Consistent marginals for the spin-1 Kitaev–Heisenberg bond-alternating chain with a staggered field along x

Each cell n ∈ ℤ has spins aₙ and bₙ of length 1 (ħ = 1), and

H = Σₙ [aₙ·bₙ + 2 (aˣₙbˣₙ + bᶻₙaᶻₙ₊₁) + 0.5 bₙ·aₙ₊₁ + 0.25 aˣₙ − 0.25 bˣₙ].

Bound the ground-state energy per cell, e, by requiring a cluster's density matrix to look translation invariant.

Gaps and percentages come from the printed, rounded numbers, unless stated otherwise.

On the consecutive sites a₁, b₁, a₂, sharing each term equally among its copies gives

K = a₁·b₁ + 2 (aˣ₁bˣ₁ + bᶻ₁aᶻ₂) + (1/2) b₁·a₂ + (1/8) (aˣ₁ + aˣ₂) − (1/4) bˣ₁,

whose translates add up to H. The lowest of the 27 levels of K is −5.0041. So e ≥ −5.0041 (bounds are verified and rounded outwards). Averaged over translations, the true state has the same reduced density matrix (marginal) on a₁ and a₂, and minimizing ⟨K⟩ under that condition raises the bound to −4.92141. To see what matters, each row below requires one more operator to have the same mean on all its copies in the cluster. Each was picked for its gain and simplicity, from up to 13 tried at that step.

operator | copies' means in the previous optimal density matrix | e ≥ | part of the full gain so far | lost if only this row is dropped (from unrounded values)
(aᶻₙ)² | 0.64, 0.82 | −4.9355 | 83% | 77%
(aˣₙ)² | 0.864, 0.839 | −4.9324 | 87% | 15%
aˣₙ | −0.732, −0.779 | −4.92141 | 100% | 13%

The multipliers of these conditions add terms that cancel between translates. Rounded, they give the certificate

K′ = a₁·b₁ + 2 aˣ₁bˣ₁ + 0.5 b₁·a₂ + 2 bᶻ₁aᶻ₂ + 0.6 aˣ₁ − 0.35 aˣ₂ − 0.25 bˣ₁ − 0.9 (aᶻ₁)² + 0.9 (aᶻ₂)² + 0.7 (aˣ₁)² − 0.7 (aˣ₂)².

The lowest of the 27 levels of K′ is −4.9219. So e ≥ −4.9219. The last row's −4.92141 uses the multipliers before rounding, in a separate certificate.

On a₁…b₂, equal shares give −4.913, and equal marginals on a₁b₁ and a₂b₂ give −4.734.

operator | copies' means in the previous optimal density matrix | e ≥ | part of the full gain so far | lost if only this row is dropped (from unrounded values)
aˣₙ(bᶻₙ)² | −0.58, −0.36 | −4.854 | 33% | 1%
bˣₙ | 0.67, 0.88 | −4.806 | 60% | 21%
aˣₙ | −0.81, −0.70 | −4.764 | 83% | 11%
(aˣₙ)²(bᶻₙ)² | 0.547, 0.470 | −4.750 | 91% | 5%
(bˣₙ)² | 0.784, 0.853 | −4.738 | 98% | 7%
aˣₙbˣₙ | −0.715, −0.701 | −4.735 | 99% | 1%

Rounded, the multipliers of these conditions give

K″ = 0.5 a₁·b₁ + 0.5 a₂·b₂ + 0.5 aˣ₁bˣ₁ + 1.5 aˣ₂bˣ₂ + 0.5 b₁·a₂ + 2 bᶻ₁aᶻ₂ − 0.75 aˣ₁ + aˣ₂ − 0.75 bˣ₁ + 0.5 bˣ₂ + 0.25 aˣ₁(bᶻ₁)² − 0.25 aˣ₂(bᶻ₂)² + 0.25 (aˣ₁)²(bᶻ₁)² − 0.25 (aˣ₂)²(bᶻ₂)² − 0.5 (bˣ₁)² + 0.5 (bˣ₂)².

The lowest of the 81 levels of K″ is −4.7409. So e ≥ −4.741. The last row's −4.735 uses the multipliers before rounding, and the full −4.734 uses all the conditions, in separate certificates.

Matrix-product states of bond dimension χ give e ≤ −4.578 (χ = 2), −4.615 (χ = 4) and −4.620 (χ = 8 to 32). The best product state found has −4.000, so the correlation energy is about 0.620. The table's three lower bounds impose no condition, equal means for the terms of H, and equal marginals. The gap from the third to −4.620 is given relative to the correlation energy.

best cluster tried of each length | states | no condition | terms of H | marginals | gap | time
a₁b₁a₂ | 27 | −5.0041 | −4.987 | −4.92141 | 49% | 0.3 s
a₁…b₂ | 81 | −4.913 | −4.764 | −4.734 | 18% | 0.08 s
a₁…a₃ | 243 | −4.841 | −4.696 | −4.664 | 7.1% | 1 s

Hence −4.664 ≤ e ≤ −4.620. The lower bound comes from the marginals on a₁…a₃, by a separate certificate that is not printed. On a₁…a₃, operators outside H close 42% of the gap left at −4.696.

uncertified mean | optimum on 3 spins | on 5 | trial state
aₙ·bₙ | −1.462 | −1.418 | −1.377
aˣₙbˣₙ | −0.720 | −0.738 | −0.788
bₙ·aₙ₊₁ | −1.455 | −1.260 | −1.261
bᶻₙaᶻₙ₊₁ | −0.468 | −0.382 | −0.313
aˣₙ | −0.764 | −0.753 | −0.818
bˣₙ | 0.658 | 0.748 | 0.818
(aᶻₙ)² | 0.675 | 0.654 | 0.619
(aˣₙ)² | 0.849 | 0.833 | 0.864

The optimum has entropy under 0.01 bits on a₁b₁a₂ but 0.80 on a₁, a drop that no translation-invariant state can have. On a₁…a₃ the drop is 0.70 bits.

With coefficient g on O = −aˣₙ + bˣₙ, equal marginals within a₁…a₃ and freshly optimized trial states with χ ≤ 16 give:

g | e ≥ | e ≤ | product state | gap | ⟨O⟩ at the optimum | in the trial state
−0.125 | −4.493 | −4.425 | −3.750 | 10% | 1.180 | 1.464
−0.25 | −4.664 | −4.620 | −4.000 | 7.1% | 1.501 | 1.637
−0.375 | −4.861 | −4.830 | −4.250 | 5.3% | 1.636 | 1.713
−0.5 | −5.070 | −5.047 | −4.500 | 4.2% | 1.711 | 1.760
−0.75 | −5.510 | −5.495 | −5.000 | 3.0% | 1.794 | 1.818